Energy bounds for the spin-½ Heisenberg chain with bonds from the substitution A → ABAB, B → AA

An infinite chain has spins Sₙ of length ½ (ħ = 1). A bond of type A adds Sₙ·Sₙ₊₁ to H, and one of type B adds −0.5 Sₙ·Sₙ₊₁. The letters are those of the infinite word that A → ABAB, B → AA generates. Bound the ground-state energy per site, e.

Bounds are rounded outwards (lower ones down, upper ones up). Gaps come from the printed bounds.

The word begins ABABAAABABAAABABABABABAB. The letter counts transform by [[2, 2], [2, 0]], with leading eigenvalue 1 + √5, so A and B have frequencies (−1 + √5)/2 and (3 − √5)/2. Counting longer words in the substituted ones gives theirs likewise. Share each term equally among the windows of three spins that hold it. H is the sum of the windows' operators, so e is at least the mean of their lowest levels.

bonds | frequency | operator | lowest level
AA | −2 + √5 | 0.5 S₁·S₂ + 0.5 S₂·S₃ | −0.5
AB | (3 − √5)/2 | 0.5 S₁·S₂ − 0.25 S₂·S₃ | −(1 + 2√7)/16 ≈ −0.3932
BA | (3 − √5)/2 | −0.25 S₁·S₂ + 0.5 S₂·S₃ | −(1 + 2√7)/16 ≈ −0.3932

So e ≥ −0.4185.

On four spins equal shares give −0.4195. Shares may depend on the word, if they still add up along the chain. These optimized and rounded ones do better:

bonds | frequency | operator | lowest level
AAA | (−2 + √5)/2 | 0.3 S₁·S₂ + 0.4 S₂·S₃ + 0.3 S₃·S₄ | −(5 + 2√7)/20 ≈ −0.5146
AAB | (−2 + √5)/2 | 0.3 S₁·S₂ + 0.7 S₂·S₃ − 0.25 S₃·S₄ | −0.5815
ABA | (3 − √5)/2 | 0 | 0
BAA | (−2 + √5)/2 | −0.25 S₁·S₂ + 0.7 S₂·S₃ + 0.3 S₃·S₄ | −0.5815
BAB | (5 − 2√5)/2 | −0.25 S₁·S₂ + S₂·S₃ − 0.25 S₃·S₄ | −(1 + 2√7)/8 ≈ −0.7864

So e ≥ −0.4056.

On five spins equal shares give −0.4084. These optimized and rounded ones do better:

bonds | frequency | operator | lowest level
AAAB | (−2 + √5)/2 | 0.2 S₁·S₂ + 0.45 S₂·S₃ + 0.65 S₃·S₄ − 0.2 S₄·S₅ | −0.70708
AABA | (−2 + √5)/2 | 0.05 S₁·S₂ + 0.1 S₂·S₃ − 0.05 S₃·S₄ + 0.05 S₄·S₅ | −0.12135
ABAA | (−2 + √5)/2 | 0.05 S₁·S₂ − 0.05 S₂·S₃ + 0.1 S₃·S₄ + 0.05 S₄·S₅ | −0.12135
ABAB | (5 − 2√5)/2 | 0.05 S₁·S₂ − 0.15 S₂·S₃ + 0.45 S₃·S₄ − 0.1 S₄·S₅ | −0.38647
BAAA | (−2 + √5)/2 | −0.2 S₁·S₂ + 0.65 S₂·S₃ + 0.45 S₃·S₄ + 0.2 S₄·S₅ | −0.70708
BABA | (5 − 2√5)/2 | −0.1 S₁·S₂ + 0.45 S₂·S₃ − 0.15 S₃·S₄ + 0.05 S₄·S₅ | −0.38647

So e ≥ −0.3996.

From above, cut the chain into blocks in symmetrized ground states, so that cut bonds average to zero. For example, open blocks have ground energies −0.750 for A, −0.125 for B, −1.616 for AAA, −1.094 for AAB, −1.521 for ABA and −0.866 for BAB. Optimized cuts give e ≤ −0.37499 for blocks of up to 2 spins, −0.3901 for 4, −0.3931 for 6, −0.3936 for 8, −0.3946 for 10, −0.3950 for 12 and −0.3952 for 14. With up to six, the main blocks are AAABA (49% of the spins), ABABA (22%) and ABAAA (22%). After 6 substitutions A and B become blocks of 1344 and 832 spins that tile the chain with the frequencies of A and B. On them, matrix-product states of bond dimension 16 have energies of at most −533.533 and −330.037, so the mean energy over the mean length gives e ≤ −0.39689.

In the optimized lower bounds below, each window may pass to the next any operator on their common spins, which can beat the shares printed above. A gap is the distance to −0.39689, as a fraction of |e| ≈ 0.39689.

spins | words | equal shares | gap | optimized | gap | time
3 | 3 | −0.4185 | 5.4% | −0.4185 | 5.4% | 0.09 s
4 | 5 | −0.4195 | 5.7% | −0.4054 | 2.1% | 0.2 s
5 | 6 | −0.4084 | 2.9% | −0.3992 | 0.58% | 0.3 s
6 | 7 | −0.4082 | 2.8% | −0.3989 | 0.51% | 0.5 s
7 | 8 | −0.4046 | 1.9% | −0.39725 | 0.091% | 0.8 s
8 | 10 | −0.4039 | 1.8% | −0.39709 | 0.050% | 4 s

Hence −0.39709 ≤ e ≤ −0.39689. The lower bound comes from the optimized windows of eight spins in this table, by a separate certificate that is not printed.